Twelve spin-polarized electrons on Haldane's sphere at 2l = 17 with V₁, V₃ and V₅ repulsion

N = 12 spin-polarized electrons share the 18 orbitals of one Landau level on a sphere, a finite shell with l = 17/2. That is the value 2l = (5/3) N − 3 of the Read–Rezayi ν = 3/5 state. With n_m the number of pairs of angular momentum 2l − m (m odd), and Haldane's pseudopotentials V_m as coefficients,
H = n₁ + 0.4 n₃ + 0.1 n₅.
Bound the ground-state energy E.

Bounds are rounded outwards (lower ones down, upper ones up), and the certificate's constant down. Gaps come from the printed numbers.

The 9 numbers n_m ≥ 0 sum to 66. Spread evenly over the pair states they give 20.318, the mean energy of all 18,564 states. The occupations 011111100001111110 of the L_z orbitals give E ≤ 18.485. An unrestricted determinant (0.1 s) gives E ≤ 18.159. The best vector in 676 occupation states (80 ms) gives E ≤ 17.747. Gaps to the best upper bound are given as shares of the 2.571 gained below that mean.

Minimizing ⟨H⟩ over mean n_m, under conditions that every state obeys, bounds E from below. The rank-k density multipole has the square G_k = 12 + 2 Σ R_k(m) n_m ≥ 0, where the 6j symbol in R_k(m) = 18(−1)^m{17/2 17/2 17−m; 17/2 17/2 k} makes it a polynomial in x = (17 − m)(18 − m)/161.5 − 1: R₁ = x, R₂ = (969 x² + 6 x − 323)/640. The six holes form h_m = n_m − (1/3) w_m ≥ 0 pairs in a channel of w_m states, so n₁ ≥ 11, n₃ ≥ 29/3, n₅ ≥ 25/3 and so on.
With G₁ alone, the minimum 5.282 has n₅ ≈ 52.83 and n₇ = 303/23, where R₁ ≈ −0.034, −0.319 and G₁ = 0. Dually, with rounded multipliers, every V_m ≥ 0.1119 + 0.3511 R₁, and Σ R_k n_m ≥ −6, so E ≥ 66·0.1119 − 6·0.3511 ≥ 5.278.
With G₁ and G₂ alone, the minimum 14.828 has n₃ ≈ 32.47, n₅ ≈ 18.40 and n₁₇ ≈ 15.12, where R₂ ≈ −0.365, −0.503, 1.000 and G₁ = G₂ = 0. Dually, again with rounded multipliers, every V_m ≥ 0.3277 + 0.7309 R₁ + 0.4031 R₂, so E ≥ 66·0.3277 − 6·1.1340 ≥ 14.824.
With G₁, …, G₃ alone, the minimum 16.768 has n₁ ≈ 14.06, n₅ ≈ 27.10, n₇ ≈ 14.89 and n₁₇ ≈ 9.95, where R₃ ≈ −0.211, 0.036, 0.398, −1.000 and G₁ = G₂ = G₃ = 0.
With G₁, …, G₅ alone, the minimum 16.856 has n₁ ≈ 13.41, n₅ ≈ 34.42, n₇ ≈ 3.69, n₁₃ ≈ 12.82 and n₁₅ ≈ 1.66, where R₅ ≈ −0.465, −0.009, −0.360, 0.210, −0.491 and G₁ = G₂ = G₃ = G₅ = 0.
Each row gives the bound, and the multipole that its minimum violates most, both from unrounded n_m.
conditions | E ≥ | gap | worst multipole | time
G_k, k ≤ 1 | 5.282 | 485% | G₂ = −50 | <1 ms
G_k, k ≤ 2 | 14.828 | 114% | G₃ = −43 | <1 ms
G_k, k ≤ 3 | 16.768 | 38% | G₅ = −32 | <1 ms
G_k, k ≤ 4 | 16.768 | 38% | G₅ = −32 | <1 ms
G_k, k ≤ 5 | 16.856 | 35% | G₆ = −29 | 1 ms
G_k, k ≤ 6 | 17.112 | 25% | G₁₃ = −14 | 1 ms
G_k, k ≤ 8 | 17.112 | 25% | G₁₃ = −13 | 2 ms
G_k, k ≤ 10 | 17.112 | 25% | G₁₃ = −13 | 3 ms
G_k, k ≤ 12 | 17.113 | 25% | G₁₃ = −10 | 2 ms
G_k, k ≤ 16 | 17.139 | 24% | all ≥ 0 | 3 ms
all G_k, holes | 17.304 | 17% | all ≥ 0 | 4 ms

A rounded certificate for the full linear program subtracts
0.3393 G₁ + 0.1772 G₂ + 0.0299 G₁₁ + 0.0243 G₁₂ + 0.1263 h₁ + 0.0529 h₉ + 0.0591 h₁₁ + 0.0272 h₁₃
from H, leaving the constant −4.82164 and pair energies ≥ 0.33515. So E ≥ 66·0.33515 − 4.82164 ≥ 17.298. The best trial state's excess of 0.449 over that sits, by unrounded values, in G₂ (46%), G₁₁ (16%), G₁₂ (12%), h₁ (7%), h₉ (7%) and h₁₃ (6%), with the other 6% in smaller terms. The unrounded certificate, which isn't printed, proves the stronger 17.304.

For cubic O, O†O + OO† has no three-body part, so it constrains the n_m too. Its positivity for O = a†a†a† (T1: 21 blocks up to 3×3, 40 ms) leaves the bound as it is. Adding O = a†a†a (T2: 25 blocks up to 9×9, 0.1 s) gives 17.628 (gap 4.6%). In all, 17.628 ≤ E ≤ 17.747, with the lower bound from the run with T2, whose own certificate isn't printed.

The mean n_m at each optimum, and the structure factor from all the unrounded n_m (uncertified):
m | x | spread evenly | linear program | + T1, T2 | best trial
1 | 0.68 | 14.24 | 11.00 | 11.00 | 11.24
3 | 0.30 | 12.51 | 11.37 | 13.11 | 12.78
5 | −0.03 | 10.78 | 17.58 | 13.83 | 13.89
7 | −0.32 | 9.06 | 8.15 | 9.38 | 9.42
9 | −0.55 | 7.33 | 5.67 | 6.23 | 6.24
11 | −0.74 | 5.61 | 4.33 | 4.99 | 4.69
13 | −0.88 | 3.88 | 3.00 | 3.95 | 3.97
15 | −0.96 | 2.16 | 3.71 | 2.89 | 3.03
17 | −1.00 | 0.43 | 1.20 | 0.61 | 0.74
G_k/12 for k = 1, …, 12, linear program: 0, 0, 0.11, 1.48, 0.21, 0.33, 0.25, 0.95, 0.59, 0.26, 0, 0.
+ T1, T2: 0.00, 0.05, 0.25, 1.01, 0.48, 0.44, 0.47, 0.51, 0.41, 0.29, 0.22, 0.15.
Best trial: 0.00, 0.10, 0.22, 1.05, 0.39, 0.45, 0.45, 0.53, 0.43, 0.30, 0.20, 0.18.

With the same H and other fluxes:
2l | E ≥ | E ≤
15 | 20.838 | 20.862
16 | 19.161 | 19.311
17 | 17.628 | 17.747
18 | 16.287 | 16.382
The cusp E(16) + E(18) − 2E(17) lies between −0.046 and 0.437, which leaves its sign open.